The best shape of cluster for the spinless t–V model on the hyperhoneycomb lattice at n = 1/2

Spinless fermions move on an infinite three-dimensional lattice with sites A, B, C and D in each cell. Each cell's bonds, with the far end's cell offset in brackets, are of two types:
  α (zigzag chains): A–B, C–D, B–A(1,0,0), D–C(0,1,0)
  β (between chains): B–C, D–A(0,0,1)
Each site has three bonds.

  H = Σ_bonds [−t T_ij + V q_i q_j],

with T_ij = c†_i c_j + h.c. and q_i = n_i − ½. Here t = 1 and V = 6. There are n = 1/2 fermions per site, or 2 per cell, and e is the ground-state energy per site.

Which of these clusters of seven sites gives the highest lower bound on e? Sites are named by position, so B100 is site B of cell (1,0,0).
  (a) A000 B000 A100 B100 A200 B200 C200
  (b) A000 B000 C000 D000 C010 D010 C020
  (c) A011 B011 C100 D100 C110 D110 A111
  (d) A000 B000 C000 D000 A100 B100 A200
  (e) A000 B000 C000 D000 A001 A100 B100
  (f) A001 B001 C001 D001 D100 A101 B101
  (g) B000 C000 D000 A001 B001 B010 C010
  (h) A000 B000 C000 D000 A010 B010 C010
  (i) A000 B000 C000 D000 B010 C010 A100

Bounds are rounded outwards (lower ones down, upper ones up). Gaps come from the printed numbers.

Averaging a ground state over the lattice's symmetries keeps its energy and gives equivalent terms equal means. All sites are equivalent. So if a cluster operator h has the same total coefficient, for each type of term, as one cell of H, then 4e = ⟨h⟩, which is at least the lowest level λ of h over all sectors of particle number. Particle–hole symmetry makes a chemical potential unnecessary. A cluster's means refer to the lowest state of h, or to a mixture if there are several. A cell has four α bonds and two β bonds, so with the sites numbered as listed, equal weights are:
cluster | bonds | shape | weight of a bond (α, β) | of a site
(a) | α 12 23 34 45 56, β 67 | path | 4/5, 2 | 4/7
(b) | α 12 34 45 56 67, β 23 | path | 4/5, 2 | 4/7
(c) | α 12 27 34 45 56, β 67 | path | 4/5, 2 | 4/7
(d) | α 12 25 34 56 67, β 23 | tree | 4/5, 2 | 4/7
(e) | α 12 26 34 67, β 23 45 | tree | 1, 1 | 4/7
(f) | α 12 26 34 67, β 23 56 | tree | 1, 1 | 4/7
(g) | α 23 37 45, β 12 34 67 | tree | 4/3, 2/3 | 4/7
(h) | α 12 34 47 56, β 23 67 | path | 1, 1 | 4/7
(i) | α 12 27 34 46, β 23 56 | tree | 1, 1 | 4/7

Upper bounds come from trial states. Uncorrelated sites, filled at random, have energy 0. A Hartree–Fock state (densities that differ by up to 0.96 on equivalent sites) gives e ≤ −2.3721. Separate rods holding 5/6 of the bonds, in matrix-product states of bond dimension 20, give e ≤ −2.3378. A gap is the distance from a lower bound to −2.3721, relative to the energy 2.3721 gained over the uncorrelated sites.

N lists the particle numbers in one optimal mixture, with uncertified probabilities.
cluster | equal weights | optimized weights | gap | N | seconds
(a) | −2.7235 | −2.5747 | 8.5% | 3 (0.50), 4 (0.50) | 0.2
(b) | −2.6098 | −2.5330 | 6.8% | 3 (0.50), 4 (0.50) | <0.1
(c) | −2.6519 | −2.5207 | 6.3% | 3 (0.50), 4 (0.50) | 0.1
(d) | −2.5282 | −2.4402 | 2.9% | 2 (0.01), 3 (0.49), 4 (0.49), 5 (0.01) | 0.1
(e) | −2.5448 | −2.4375 | 2.8% | 2 (0.01), 3 (0.49), 4 (0.49), 5 (0.01) | 0.2
(f) | −2.5064 | −2.4062 | 1.4% | 3 (0.50), 4 (0.50) | 0.2
(g) | −2.6070 | −2.4341 | 2.6% | 3 (0.50), 4 (0.50) | 0.1
(h) | −2.5697 | −2.5154 | 6.0% | 3 (0.50), 4 (0.50) | <0.1
(i) | −2.5199 | −2.4577 | 3.6% | 2 (0.01), 3 (0.49), 4 (0.49), 5 (0.01) | 0.2

Cluster (f) is best either way. Reweighting helps (g) most, by 0.1729.

The weights of (a) round to
  h = −0.01 T_12 − 0.59 T_23 − 0.06 T_34 − 1.76 T_45 − 1.58 T_56 − 2 T_67 + 1.4 q_1 q_2 − 0.2 q_2 q_3 + 6.83 q_3 q_4 − 0.22 q_4 q_5 + 16.19 q_5 q_6 + 12 q_6 q_7.
With 0, 1, 2, … fermions the lowest levels are about 9.00, −5.92, −9.57, −10.299, −10.299, −9.57, −5.92, 9.00. The proved minimum gives e ≥ −10.2989/4 ≥ −2.5748. A separate certificate, not shown, has less rounded coefficients, and its own minimum over all particle numbers gives −2.5747.

The weights of (g) round to
  h = −3.41(T_23 + T_37)/2 − 0.59 T_45 − 0.78(T_12 + T_67)/2 − 1.22 T_34 + 23.93(q_2 q_3 + q_3 q_7)/2 + 0.07 q_4 q_5 + 0.76(q_1 q_2 + q_6 q_7)/2 + 11.24 q_3 q_4.
The levels are about 9.00, −9.19, −9.40, −9.736, −9.736, −9.40, −9.19, 9.00. The proved minimum gives e ≥ −9.7362/4 ≥ −2.4341.

For (f), h is the sum over rows of the coefficient times the average of the operators.
operators | equal share | mean at equal shares (uncertified) | optimized coefficient, rounded
T_ij on α bonds, total −4:
  T_12 | 1/4 | 0.42 | −1.58
  T_26 | 1/4 | 0.15 | −0.89
  T_34 | 1/4 | 0.62 | −0.46
  T_67 | 1/4 | 0.33 | −1.07
T_ij on β bonds, total −2:
  T_23 | 1/2 | 0.19 | −1
  T_56 | 1/2 | 0.33 | −1
q_i q_j on α bonds, total 24:
  q_1 q_2 | 1/4 | −0.24 | 1.92
  q_2 q_6 | 1/4 | −0.20 | 20.81
  q_3 q_4 | 1/4 | −0.24 | −0.1
  q_6 q_7 | 1/4 | −0.23 | 1.37
q_i q_j on β bonds, total 12:
  q_2 q_3 | 1/2 | −0.19 | 10.09
  q_5 q_6 | 1/2 | −0.23 | 1.91
The levels are about 9.00, −7.82, −9.00, −9.625, −9.625, −9.00, −7.82, 9.00. The proved minimum gives e ≥ −9.6248/4 = −2.4062. Equal weights let ⟨T_34⟩ exceed ⟨T_26⟩ by 0.47, and the optimum brings both to about 0.22.

The gap 0.0341 of (f) splits among the terms of H by the difference of their uncertified means:
term | coefficient per site | mean in the bound | in the best trial state | part of the gap
T_ij on α bonds | −1 | 0.2203 | 0.1599 | 0.060
T_ij on β bonds | −0.5 | 0.2191 | 0.1597 | 0.030
q_i q_j on α bonds | 6 | −0.2301 | −0.2369 | −0.041
q_i q_j on β bonds | 3 | −0.2319 | −0.2369 | −0.015

Two shapes can share H, each adding its own λ. Pairing (f) with (a), (b), (c), (d), (e), (g), (h) or (i) gains nothing at this precision.

Result: −2.4062 ≤ e ≤ −2.3721, a gap of 1.4%. The lower bound comes from cluster (f), as worked above.

With V tripled, the optimized bounds become (a) −6.8528, (b) −6.8382, (c) −6.8353, (d) −6.8115, (e) −6.8101, (f) −6.7977, (g) −6.8089, (h) −6.8346 and (i) −6.8219, so the lead is unchanged.